Bose–Hubbard model on the triangular bilayer at fixed chemical potential: moment bootstrap

Each site of the infinite triangular bilayer (one layer directly above the other) holds any number of bosons, n = b†b. A site has 6 in-plane bonds and 1 interlayer bond.
H = −Σ_in-plane (b_i†b_j + h.c.) − ½ Σ_interlayer (b_i†b_j + h.c.) + 6 Σ n_i(n_i − 1) + Σ n_i.
Bound e, the lowest energy per site over all particle numbers.

Bounds and proved ranges are rounded outwards (lower ends down, upper ends up). Gaps come from the rounded bounds.

For a first lower bound, dropping (b_i − b_j)†(b_i − b_j) ≥ 0 from every bond leaves 6n(n − 1) − (11/2)n on each site. For n = 0, 1, 2, … this convex function starts 0, −11/2, 1, 39/2, so e ≥ −11/2.

Trial states give the upper bounds −2.100 from a mean-field product with ⟨n⟩ = 0.71 and |⟨b⟩| = 0.78; −2.126 from a product of clusters of 4 sites.

The bootstrap works with the moments of a large periodic lattice's ground state, which stays a ground state when averaged over the space group, complex conjugation and the global phase. Let 1 be a neighbour of site 0 across an in-plane bond and 2 be a neighbour across an interlayer bond, and average over the choices. Then
e = ⟨n⟩ + 6⟨b†²b²⟩ − 6⟨b₀†b₁⟩ − ½⟨b₀†b₂⟩.
Minimizing this under constraints that the ground state obeys gives a lower bound. For any operators O, the matrix ⟨O†O′⟩ is positive (positivity), and ⟨[H, O]⟩ = 0 (stationarity). As no O can lower the energy, the matrix G(O, O′) = ½⟨O†[H, O′] + O′†[H, O]⟩ is positive too (stability). For example,
G(b, b) = −⟨n⟩ − 12⟨b†²b²⟩ + 6⟨b₀†b₁⟩ + ½⟨b₀†b₂⟩
G(b†, b†) = 1 + 25⟨n⟩ + 12⟨b†²b²⟩ − 6⟨b₀†b₁⟩ − ½⟨b₀†b₂⟩
G(n, n) = 6⟨b₀†b₁⟩ + ½⟨b₀†b₂⟩
G(b², b²) = −14⟨b†²b²⟩ − 24⟨b†³b³⟩ + 12⟨b₀†²b₀b₁⟩ + ⟨b₀†²b₀b₂⟩
G(b†b², b†b²) = −13⟨b†²b²⟩ − 37⟨b†³b³⟩ − 12⟨b†⁴b⁴⟩ + 12⟨b₀†²b₀b₁⟩ + ⟨b₀†²b₀b₂⟩ + 6⟨b₀†³b₀²b₁⟩ + ½⟨b₀†³b₀²b₂⟩
G(b†², b†²) = 28 + 200⟨n⟩ + 158⟨b†²b²⟩ + 24⟨b†³b³⟩ − 24⟨b₀†b₁⟩ − 2⟨b₀†b₂⟩ − 12⟨b₀†²b₀b₁⟩ − ⟨b₀†²b₀b₂⟩
G(b, b†b²) = −13⟨b†²b²⟩ − 12⟨b†³b³⟩ + 6⟨b₀†²b₀b₁⟩ + ½⟨b₀†²b₀b₂⟩

The first rung is positivity for the operators 1, b₀², b₀³, and b, b† and n on site 0 and its 7 neighbours. Later rungs add stationarity and stability, which grow with the moments in use, and these groups of operators with their adjoints (not counting any that the first rung has):
hops (14 operators): b_i†b_j, n_j on bonds at site 0
far (36 operators): b within two steps
cubics (72 operators): b_i, n_i b_i, n_i b_j, b_i†b_j² on the hops' bonds
pairs (29 operators): b_i², b_i b_j there
quartics (43 operators): b_i†²b_i², b_i†²b_i b_j, n_i n_j there
integers: ⟨O†(n₀ − m)(n₀ − m − 1)O′⟩ is positive, for m = 0…3 and O of degree 2 or less
Each dual certificate is checked in interval arithmetic. Its residual is controlled by a priori bounds ⟨b†ᵏbᵏ⟩ ≤ 1.5, 0.79, 0.73, 0.70, … for k = 1, 2, …, which follow from G(bᵏ, bᵏ) ≥ 0.

Each row keeps the earlier constraints. Where there was a choice, the first column shows the gap that each candidate would leave, and the best was taken. Gaps to −2.126 are relative to the size of the best trial state's hopping energy, which is 3.94.
gap if added | added | moments | largest matrix | e ≥ | gap | seconds (other candidates excluded)
– | first rung | 13 | 9 | −5.501 | 86% | 0.03
– | stationarity and stability | 22 | 9 | −5.501 | 86% | 0.03
hops 18%, far 86%, cubics 11%, pairs 85%, quartics 80%, integers 86% | cubics | 107 | 44 | −2.551 | 11% | 0.1
hops 8.8%, far 9.7%, pairs 9.9%, quartics 9.7%, integers 8.8% | integers | 168 | 44 | −2.471 | 8.8% | 0.3
hops 7.5%, far 7.3%, pairs 8.7%, quartics 8.5% | far | 234 | 62 | −2.413 | 7.3% | 0.4
hops 6.6%, pairs 7.1%, quartics 6.9% | hops | 291 | 62 | −2.386 | 6.6% | 1
pairs 6.6%*, quartics 5.1% | quartics | 1121 | 66 | −2.327 | 5.1% | 9
– | pairs | 1121 | 66 | −2.326 | 5.1% | 12
The last rung has 97 stationarity equations. Its gap is 13% without stability, 6.8% without cubics, 6.6%* without quartics, 6.5% without far, 6.5% without hops, 5.3% without integers, 5.2% without stationarity and still 5.1% without pairs. An asterisk means that the solver stalled short of the optimum, and the entry is the best that was certified with those constraints or some of them.

Some optimal moments of the first and last rungs follow. They are uncertified, and quantities at an optimum use their unrounded values. Extremizing a moment on the last rung, with the energy held below the best trial state's, proves a range for it. A dash marks a first-rung moment that isn't in e, or a range that wasn't calculated.
moment | first rung | last rung | proved range
⟨n⟩ | 1.00 | 0.74 | 0.64 to 0.83
⟨b†²b²⟩ | 0.000 | 0.175 | 0.122 to 0.215
⟨b₀†b₁⟩ | 1.00 | 0.63 | 0.54 to 0.68
⟨b₀†b₂⟩ | 1.000 | 0.620 | –
⟨n₀n₁⟩ | – | 0.503 | –
⟨b†³b³⟩ | – | 0.020 | –
At the last optimum, G(b, b†b²)² ≤ G(b, b) G(b†b², b†b²) reads 0.726² ≤ 1.28 × 0.854. The density is strictly between 0 and 1, which excludes a Mott insulator of integer filling. In all, −2.326 ≤ e ≤ −2.126. Fitted to the last rung's moments, the operator A ≈ b₀ + 1.05n₀b₀ − 0.22 Σ_in-plane b_j + 0.087 Σ_interlayer b_j + 0.006n₀ Σ_in-plane b_j + 0.0048n₀ Σ_interlayer b_j − 0.11 Σ_in-plane n_j b_j + 0.18 Σ_interlayer n_j b_j has ⟨A†A⟩ = 0.00086 before rounding, against 0.74 for its first term alone, so its square is a nearly tight constraint.

With stationarity, stability, cubics, integers and far added, at other chemical potentials:
coefficient of Σ n | e ≥ | trial state's e | ⟨n⟩
4 | −0.61 | −0.47 | 0.28 to 0.50
−2 | −5.18 | −4.70 | 0.91 to 1.18
−5 | −8.80 | −8.09 | 1.14 to 1.45